An exciton in a polarizable monolayer in a magnetic field

The Rytova–Keldysh attraction with screening length r₀ = 2 is v = ∫₀^∞ e^(−t) dt/√(r² + 4t²). In excitonic units the relative motion in the continuum plane has H = −½∇² + V, with V = −v + 0.125r² for equal masses and zero pseudomomentum in a field B = 1. Enclose E, the third level with angular momentum m = 0.

Bounds are rounded outwards (lower ones down, upper ones up), and coefficients so as to lower each tangent and raise the parabola. Gaps and percentages come from the printed numbers.

Near 0, v ≈ 0.5 ln(2.246/r) + 0.25r, and far out v ≈ 1/r − 4/r³. Since V ≥ −1/r, the Coulomb level with two nodes, n = 5/2, gives E ≥ −1²/(2·2.5²) = −2/25. V is convex in 1/r, so it lies above its tangent at r = 2.1, 1.552 − 2.869/r. Hence E ≥ 1.552 − 2.869²/(2·2.5²) ≥ 0.893. V is concave in r², so it lies below the parabola −0.369 + 0.1354r² that touches at r = 3.2. Its frequency is ω = √0.2708, so E ≤ −0.369 + 5ω ≤ 2.233.

Some values, each from the unrounded v:
r | r·v | V | tangent | parabola
0.08 | 0.135 | −1.69 | −34.3 | −0.368
0.3 | 0.322 | −1.06 | −8.01 | −0.357
0.7 | 0.506 | −0.661 | −2.55 | −0.303
1 | 0.592 | −0.467 | −1.32 | −0.234
2 | 0.755 | 0.123 | 0.118 | 0.173
3 | 0.835 | 0.847 | 0.596 | 0.850
4 | 0.881 | 1.78 | 0.835 | 1.80
7 | 0.945 | 5.99 | 1.14 | 6.27
10 | 0.968 | 12.4 | 1.27 | 13.2

Temple's E ≥ ⟨H⟩ − variance/(ρ − ⟨H⟩) needs a floor ρ under all but three levels of m = 0. The tangent at r = 2.6, with n = 7/2, gives 2.461 − 5.01²/(2·3.5²) ≥ 1.436, which is below E. Counting nodes in a staircase below V gives ρ = 3.1.

Lehmann's and Ritz's bounds from (1 + αr)exp(−αr), with a geometric sequence of α chosen afresh in each row. The moments (uncertified) are Ritz's, and the variance is that of the mixture with the highest Temple bound. Gaps are relative to the last ⟨v⟩.
functions | first α | ratio | ⟨r⟩ | ⟨v⟩ | variance | lower | upper | gap/⟨v⟩ | seconds, given the α
3 | 1.2 | 1.2 | 2.50 | 0.534 | 0.49 | 1.0 | 2.7 | 4.4 | 0.08
4 | 1 | 1.5 | 3.15 | 0.386 | 1.0 | 1.0 | 2.5 | 3.9 | 0.05
5 | 1 | 1.2 | 2.96 | 0.385 | 0.35 | 1.84 | 2.23 | 1.0 | 0.07
7 | 0.9 | 1.2 | 2.84 | 0.385 | 0.096 | 2.055 | 2.138 | 0.22 | 0.09
10 | 0.9 | 1.2 | 2.78 | 0.386 | 0.013 | 2.1057 | 2.1156 | 0.026 | 0.1
14 | 1 | 1.2 | 2.79 | 0.385 | 0.0013 | 2.11324 | 2.11424 | 0.0026 | 0.1
19 | 0.7 | 1.2 | 2.79 | 0.385 | 1.7e-4 | 2.11394 | 2.11411 | 4.4e-4 | 0.2

So 2.11394 ≤ E ≤ 2.11411. Half of the variance comes from r < 5.2 with three functions, and from r < 5.0 with 19. Relative to ⟨v⟩, the earlier lower bounds fall short of the best upper one by 570% (Coulomb) and 317% (tangent).

Varying r₀:
r₀ | tangent | parabola | lower | upper
0.7 | 0.809 | 2.193 | 1.97373 | 1.97460
1.4 | 0.861 | 2.215 | 2.06442 | 2.06536
2 | 0.893 | 2.233 | 2.11394 | 2.11411
2.8 | 0.927 | 2.254 | 2.1592 | 2.1604
5.6 | 1.006 | 2.305 | 2.2493 | 2.2507